Bazley against Temple for masses 1/2, 1 and 200 and charges −2, −1 and 4

In the 3D continuum (ħ = 1), three particles with masses 1/2, 1 and 200 and charges −2, −1 and 4 have
H = p₁² + p₂²/2 + p₃²/400 + 2/r₁₂ − 8/r₁₃ − 4/r₂₃.
E is the bottom of the spectrum at zero total momentum.

Final and intermediate bounds are rounded outwards (lower ones down, upper ones up), with the masses around a fixed centre rounded up. Gaps come from the printed bounds.

1. Bazley's projection. Since p₃² = (p₁ + p₂)² = p₁²/10 − p₂²/9 + (10/9)(0.9p₁ + p₂)², the kinetic energy is at least that of masses 0.500 and 1.01 around a fixed centre. Without 2/r₁₂ the ground state is exp(−4r₁₃ − 4.04r₂₃), at −16 − 8.08 = −24.08, and the next level is 6.06 higher. That alone gives E ≥ −24.08. The bare ground state has ⟨r₁₂⟩ = 3/8 + 3/8.08 − (3·4² + 7·4·4.04 + 3·4.04²)/(2·8.04³) ≤ 0.5442, so by Cauchy–Schwarz 2/r₁₂ is at least 2/0.5442 times its projector. That lifts this one state and leaves the next level where it is.
E ≥ −24.08 + min(2/0.5442, 6.06) ≥ −20.405. It also shows that H's second level is at least −18.02.

2. Unscreened exponents. For ψ = exp(−3.99r₁₃ − 3.98r₂₃),
Hψ/ψ = −23.91970125 − 0.00005/r₁₃ − 0.0001/r₂₃ + 2/r₁₂ − 0.079401·cos θ, with θ the angle at 3.
1/r₁₃ has mean and standard deviation 3.99, and 1/r₂₃ has 3.98; cos θ has mean 0 and variance 1/3. These are independent. Particle 2's cloud has the potential 1/r − (3.98 + 1/r)e^(−7.96r), and ⟨1/r₁₂²⟩ = ∫k dk/((1 + k²/63.6804)(1 + k²/63.3616))².
⟨1/r₁₂⟩ = 3.99·3.98·(3.99² + 3·3.99·3.98 + 3.98²)/7.97³ ≈ 2.49062
⟨1/r₁₂²⟩ = 2·15.8802²·31.7605/0.0797² − 8·15.8802⁴·ln(3.99/3.98)/0.0797³ ≈ 10.5868, so Var(1/r₁₂) ≈ 4.3836
⟨1/(r₁₂r₁₃)⟩ = 3.99²·3.98·11.95/7.97² ≈ 11.9201, so their covariance is about 1.9825
⟨1/(r₁₂r₂₃)⟩ = 3.98²·3.99·11.96/7.97² ≈ 11.9002, so their covariance is about 1.9875
⟨cos θ/r₁₂⟩ = 15.8802²/7.97³ ≈ 0.49812
H's mean is −23.91970125 − 0.00005·3.99 − 0.0001·3.98 + 2·2.49062, between −18.940 and −18.939, so E ≤ −18.939. Its variance, about (0.00005·3.99)² + (0.0001·3.98)² + 0.079401²/3 + 4·4.3836 − 0.0002·1.9825 − 0.0004·1.9875 − 0.317604·0.49812, is at most 17.38.
Temple's inequality, mean − variance/(second level − mean), gives E ≥ −18.940 − 17.38/(18.939 − 18.02) ≥ −37.852.

3. Screened exponents. For ψ = exp(−3.7r₁₃ − 3.3r₂₃),
Hψ/ψ = −19.19645 − 0.5815/r₁₃ − 0.6835/r₂₃ + 2/r₁₂ − 0.06105·cos θ.
1/r₁₃ has mean and standard deviation 3.7, and 1/r₂₃ has 3.3.
⟨1/r₁₂⟩ = 3.7·3.3·(3.7² + 3·3.7·3.3 + 3.3²)/7³ ≈ 2.17893
⟨1/r₁₂²⟩ = 2·12.21²·24.58/2.8² − 8·12.21⁴·ln(3.7/3.3)/2.8³ ≈ 8.10812, so Var(1/r₁₂) ≈ 3.3604
⟨1/(r₁₂r₁₃)⟩ = 3.7²·3.3·10.3/7² ≈ 9.49639, so their covariance is about 1.4343
⟨1/(r₁₂r₂₃)⟩ = 3.3²·3.7·10.7/7² ≈ 8.79868, so their covariance is about 1.6082
⟨cos θ/r₁₂⟩ = 12.21²/7³ ≈ 0.43465
H's mean is −19.19645 − 0.5815·3.7 − 0.6835·3.3 + 2·2.17893, between −19.246 and −19.245, so E ≤ −19.245. Its variance, about (0.5815·3.7)² + (0.6835·3.3)² + 0.06105²/3 + 4·3.3604 − 2.326·1.4343 − 2.734·1.6082 − 0.2442·0.43465, is at most 15.33.
Temple's inequality gives E ≥ −19.246 − 15.33/(19.245 − 18.02) ≥ −31.761.

4. Retuned exponents, aimed at Temple's bound. For ψ = exp(−3.85r₁₃ − 3.4r₂₃),
Hψ/ψ = −20.66845625 − 0.28075/r₁₃ − 0.583/r₂₃ + 2/r₁₂ − 0.06545·cos θ.
1/r₁₃ has mean and standard deviation 3.85, and 1/r₂₃ has 3.4.
⟨1/r₁₂⟩ = 3.85·3.4·(3.85² + 3·3.85·3.4 + 3.4²)/7.25³ ≈ 2.255158
⟨1/r₁₂²⟩ = 2·13.09²·26.3825/3.2625² − 8·13.09⁴·ln(3.85/3.4)/3.2625³ ≈ 8.686345, so Var(1/r₁₂) ≈ 3.6006
⟨1/(r₁₂r₁₃)⟩ = 3.85²·3.4·10.65/7.25² ≈ 10.21113, so their covariance is about 1.5288
⟨1/(r₁₂r₂₃)⟩ = 3.4²·3.85·11.1/7.25² ≈ 9.398651, so their covariance is about 1.7311
⟨cos θ/r₁₂⟩ = 13.09²/7.25³ ≈ 0.44964
H's mean is −20.66845625 − 0.28075·3.85 − 0.583·3.4 + 2·2.255158, between −19.222 and −19.221, so E ≤ −19.221. Its variance, about (0.28075·3.85)² + (0.583·3.4)² + 0.06545²/3 + 4·3.6006 − 1.123·1.5288 − 2.332·1.7311 − 0.2618·0.44964, is at most 13.63.
Temple's inequality gives E ≥ −19.222 − 13.63/(19.221 − 18.02) ≥ −30.571.

Result: −20.405 ≤ E ≤ −19.245. Relative to the trial state's total binding, 19.245, the gaps are 25.1% (no repulsion), 6.0% (Bazley), 96.7% (Temple, unscreened exponents), 65.0% (Temple, screened exponents) and 58.9% (Temple, retuned exponents). A large basis gives −19.402 (uncertified), 1.003 above the lower bound and 0.157 below the upper. By Eckart's inequality, the ground state's weight in exp(−3.7r₁₃ − 3.3r₂₃) is at least (19.245 − 18.02)/(20.405 − 18.02) ≥ 0.51.

Second case. Three particles with masses 1/2, 1 and 200 and charges −3/2, −1 and 4 have
H = p₁² + p₂²/2 + p₃²/400 + 3/(2r₁₂) − 6/r₁₃ − 4/r₂₃.

1. Bazley's projection. Dropping p₃²/400 leaves the masses 1/2 and 1 around a fixed centre. Without 3/(2r₁₂) the ground state is exp(−3r₁₃ − 4r₂₃), at −9 − 8 = −17, and the next level is 6 higher. That alone gives E ≥ −17. The bare ground state has ⟨r₁₂⟩ = 3/6 + 3/8 − (3·3² + 7·3·4 + 3·4²)/(2·7³) ≤ 0.6433, so by Cauchy–Schwarz 3/(2r₁₂) is at least (3/2)/0.6433 times its projector.
E ≥ −17 + min((3/2)/0.6433, 6) ≥ −14.669. It also shows that H's second level is at least −11.

2. Unscreened exponents. For ψ = exp(−2.99r₁₃ − 3.98r₂₃),
Hψ/ψ = −16.92225125 − 0.00505/r₁₃ − 0.0001/r₂₃ + 3/(2r₁₂) − 0.059501·cos θ, with θ the angle at 3.
1/r₁₃ has mean and standard deviation 2.99, and 1/r₂₃ has 3.98; cos θ has mean 0 and variance 1/3. These are independent. Particle 2's cloud has the potential 1/r − (3.98 + 1/r)e^(−7.96r), and ⟨1/r₁₂²⟩ = ∫k dk/((1 + k²/35.7604)(1 + k²/63.3616))².
⟨1/r₁₂⟩ = 2.99·3.98·(2.99² + 3·2.99·3.98 + 3.98²)/6.97³ ≈ 2.12557
⟨1/r₁₂²⟩ = 2·11.9002²·24.7805/6.9003² − 8·11.9002⁴·ln(3.98/2.99)/6.9003³ ≈ 7.74196, so Var(1/r₁₂) ≈ 3.2239
⟨1/(r₁₂r₁₃)⟩ = 2.99²·3.98·10.95/6.97² ≈ 8.01999, so their covariance is about 1.6645
⟨1/(r₁₂r₂₃)⟩ = 3.98²·2.99·9.96/6.97² ≈ 9.71027, so their covariance is about 1.2505
⟨cos θ/r₁₂⟩ = 11.9002²/6.97³ ≈ 0.41823
H's mean is −16.92225125 − 0.00505·2.99 − 0.0001·3.98 + (3/2)·2.12557, between −13.750 and −13.749, so E ≤ −13.749. Its variance, about (0.00505·2.99)² + (0.0001·3.98)² + 0.059501²/3 + (9/4)·3.2239 − 0.01515·1.6645 − 0.0003·1.2505 − 0.178503·0.41823, is at most 7.155.
Temple's inequality, mean − variance/(second level − mean), gives E ≥ −13.750 − 7.155/(13.749 − 11) ≥ −16.353.

3. Screened exponents. For ψ = exp(−2.7r₁₃ − 3.7r₂₃),
Hψ/ψ = −14.18745 − 0.5865/r₁₃ − 0.2815/r₂₃ + 3/(2r₁₂) − 0.04995·cos θ.
1/r₁₃ has mean and standard deviation 2.7, and 1/r₂₃ has 3.7.
⟨1/r₁₂⟩ = 2.7·3.7·(2.7² + 3·2.7·3.7 + 3.7²)/6.4³ ≈ 1.94164
⟨1/r₁₂²⟩ = 2·9.99²·20.98/6.4² − 8·9.99⁴·ln(3.7/2.7)/6.4³ ≈ 6.46557, so Var(1/r₁₂) ≈ 2.6956
⟨1/(r₁₂r₁₃)⟩ = 2.7²·3.7·10.1/6.4² ≈ 6.65106, so their covariance is about 1.4086
⟨1/(r₁₂r₂₃)⟩ = 3.7²·2.7·9.1/6.4² ≈ 8.21199, so their covariance is about 1.0279
⟨cos θ/r₁₂⟩ = 9.99²/6.4³ ≈ 0.38071
H's mean is −14.18745 − 0.5865·2.7 − 0.2815·3.7 + (3/2)·1.94164, between −13.901 and −13.900, so E ≤ −13.900. Its variance, about (0.5865·2.7)² + (0.2815·3.7)² + 0.04995²/3 + (9/4)·2.6956 − 1.7595·1.4086 − 0.8445·1.0279 − 0.14985·0.38071, is at most 6.255.
Temple's inequality gives E ≥ −13.901 − 6.255/(13.900 − 11) ≥ −16.058.

4. Retuned exponents, aimed at Temple's bound. For ψ = exp(−2.8r₁₃ − 3.84r₂₃),
Hψ/ψ = −15.269264 − 0.386/r₁₃ − 0.1408/r₂₃ + 3/(2r₁₂) − 0.05376·cos θ.
1/r₁₃ has mean and standard deviation 2.8, and 1/r₂₃ has 3.84.
⟨1/r₁₂⟩ = 2.8·3.84·(2.8² + 3·2.8·3.84 + 3.84²)/6.64³ ≈ 2.014165
⟨1/r₁₂²⟩ = 2·10.752²·22.5856/6.9056² − 8·10.752⁴·ln(3.84/2.8)/6.9056³ ≈ 6.957728, so Var(1/r₁₂) ≈ 2.9009
⟨1/(r₁₂r₁₃)⟩ = 2.8²·3.84·10.48/6.64² ≈ 7.156034, so their covariance is about 1.5164
⟨1/(r₁₂r₂₃)⟩ = 3.84²·2.8·9.44/6.64² ≈ 8.840082, so their covariance is about 1.1057
⟨cos θ/r₁₂⟩ = 10.752²/6.64³ ≈ 0.39489
H's mean is −15.269264 − 0.386·2.8 − 0.1408·3.84 + (3/2)·2.014165, between −13.870 and −13.869, so E ≤ −13.869. Its variance, about (0.386·2.8)² + (0.1408·3.84)² + 0.05376²/3 + (9/4)·2.9009 − 1.158·1.5164 − 0.4224·1.1057 − 0.16128·0.39489, is at most 5.702.
Temple's inequality gives E ≥ −13.870 − 5.702/(13.869 − 11) ≥ −15.858.

Result: −14.669 ≤ E ≤ −13.900. Relative to the trial state's total binding, 13.900, the gaps are 22.3% (no repulsion), 5.5% (Bazley), 17.6% (Temple, unscreened exponents), 15.5% (Temple, screened exponents) and 14.1% (Temple, retuned exponents). A large basis gives −13.983 (uncertified). By Eckart's inequality, the ground state's weight in exp(−2.7r₁₃ − 3.7r₂₃) is at least (13.900 − 11)/(14.669 − 11) ≥ 0.79.